Temple's bound with a proved gap for a 12-site piece of the triangular lattice in the Hubbard model

The sites, with one orbital each, lie on a triangular grid:

     1
   2   3   4   5
 6   7   8       9
          10  11  12

The 18 nearest-neighbour bonds are 1–2–3–4–5, 6–7–8, 10–11–12, 1–3, 2–6, 2–7, 3–7, 3–8, 4–8, 5–9, 8–10, 9–11 and 9–12. The Hamiltonian is H = −t Σ hᵢⱼ + Σ εᵢnᵢ + U Σ nᵢ↑nᵢ↓, where hᵢⱼ = Σσ (c†ᵢσ cⱼσ + h.c.) hops along a bond. Here t = 1 and U = 4, so energies are in units of t. The site energy εᵢ is 1 on site 6, and 0 elsewhere.

With five electrons and total spin 3/2, this finite lattice model has 5,148 multiplets, with energies E₀ ≤ E₁ ≤ …. We bound E₀ from both sides, using only products of the Hamiltonian with vectors.

Bounds are rounded outwards: lower ones (including Temple's ρ) down, and upper ones (the mean energies) up. Differences and percentages come from the printed numbers.

Temple's inequality says that a state with mean energy m and variance σ² gives E₀ ≥ m − σ²/(ρ − m), provided that m < ρ ≤ E₁. It follows from ⟨(H − E₀)(H − ρ)⟩ ≥ 0. A Ritz value for E₁ is an upper bound, so it can't serve as ρ. But the repulsion is positive, so no level Eⱼ falls as U grows, and at U = 0 all are known. The one-electron levels are −3.4698, −2.3495, −1.3916, −1.0442, −0.3858, 0.1699, 0.8575, 1.1931, 1.5562, 1.6342, 1.9755 and 2.2544. Listing their occupations from the lowest up, the free quartets begin:

level | occupations | energy
E₀ | 2111 | −11.7249
E₁ | 21101 | −11.0665
E₂ | 21011 | −10.7191
E₃ | 1211 | −10.6046
E₄ | 211001 | −10.5108
E₅ | 210101 | −10.1634

The free E₁ gives ρ = −11.067, but at U = 4 the best trial state has m = −10.8482297, which is above it. So start from E₄ ≥ −10.511 and raise U in steps, with the start and the steps planned from the numerical low spectrum up to the final U. Eⱼ ≥ x means that at most j levels lie below x, so finding i of them in a window under x leaves at most j − i below the window, there and at all larger U. Residuals verify each value to 10⁻⁴ (0.09 s in all, without the planning).

U | known | eigenvalues found below that | conclusion
0.25 | E₄ ≥ −10.511 | −10.5149 | E₃ ≥ −10.515
0.6 | E₃ ≥ −10.515 | −10.5307 | E₂ ≥ −10.531
1.6 | E₂ ≥ −10.531 | −10.5388 | E₁ ≥ −10.539

So ρ = −10.539 is valid at U = 4, whereas such a chain from E₂ or E₃ is estimated to end near −10.73 or −10.64. The trial states are Lanczos vectors grown from the free ground quartet, which has Σ⟨nᵢ↑nᵢ↓⟩ = 0.0132 + 0.0630 + 0.0757 + 0.0374 + 0.0044 + 0.0035 + 0.0456 + 0.0685 + 0.0013 + 0.0074 + 0.0017 + 0.0004 = 0.3221, and so m ≈ −11.7249 + 4×0.3221. The tridiagonal matrix begins with −10.44, −1.11, −3.55, −3.53, −4.12 on its diagonal and 1.87, 2.41, 3.64, 3.28 beside it. Lehmann's bound is Temple's for the vector of the same Krylov space that makes it highest. Widths are shares of the 0.412 that m gains in all.

Lanczos steps | m ≥ E₀ | σ² | ρ − m | Temple | width | Lehmann | width
0 | −10.436 | 3.49 | −0.103 | no bound | – | no bound | –
1 | −10.797 | 0.209 | 0.258 | −11.61 | 197% | −11.57 | 188%
2 | −10.828 | 0.0610 | 0.289 | −11.04 | 51% | −10.99 | 39%
3 | −10.8395 | 0.0227 | 0.3005 | −10.916 | 19% | −10.890 | 12%
4 | −10.844 | 0.0144 | 0.305 | −10.892 | 12% | −10.868 | 5.8%
6 | −10.84746 | 0.00271 | 0.30846 | −10.8563 | 2.1% | −10.8517 | 1.0%
8 | −10.84807 | 0.000650 | 0.30907 | −10.8502 | 0.52% | −10.84902 | 0.23%
10 | −10.84820 | 0.000117 | 0.30920 | −10.84858 | 0.092% | −10.84840 | 0.049%
12 | −10.8482244 | 0.000025 | 0.3092244 | −10.848306 | 0.020% | −10.848265 | 0.0099%
15 | −10.8482297 | 0.0000024 | 0.3092297 | −10.848238 | 0.0020% | −10.848234 | 0.0010%

Taking E₀ ≈ −10.8482297, after two steps the upper bound is off by 0.020 and Temple's by 0.19. The inequality allows the admixed states to sit at ρ, 0.309 above E₀, while their typical excitation energy σ²/(m − E₀) is 0.0610/0.020 ≈ 3.1. The numerical E₁ ≈ −10.013 in place of ρ would narrow Temple's last bracket by a factor of 2.70. Temple's last bound is −10.848238, and Lehmann's best gives −10.848234 ≤ E₀ ≤ −10.8482297. This quartet is nondegenerate, with the next at least 0.3092297 higher.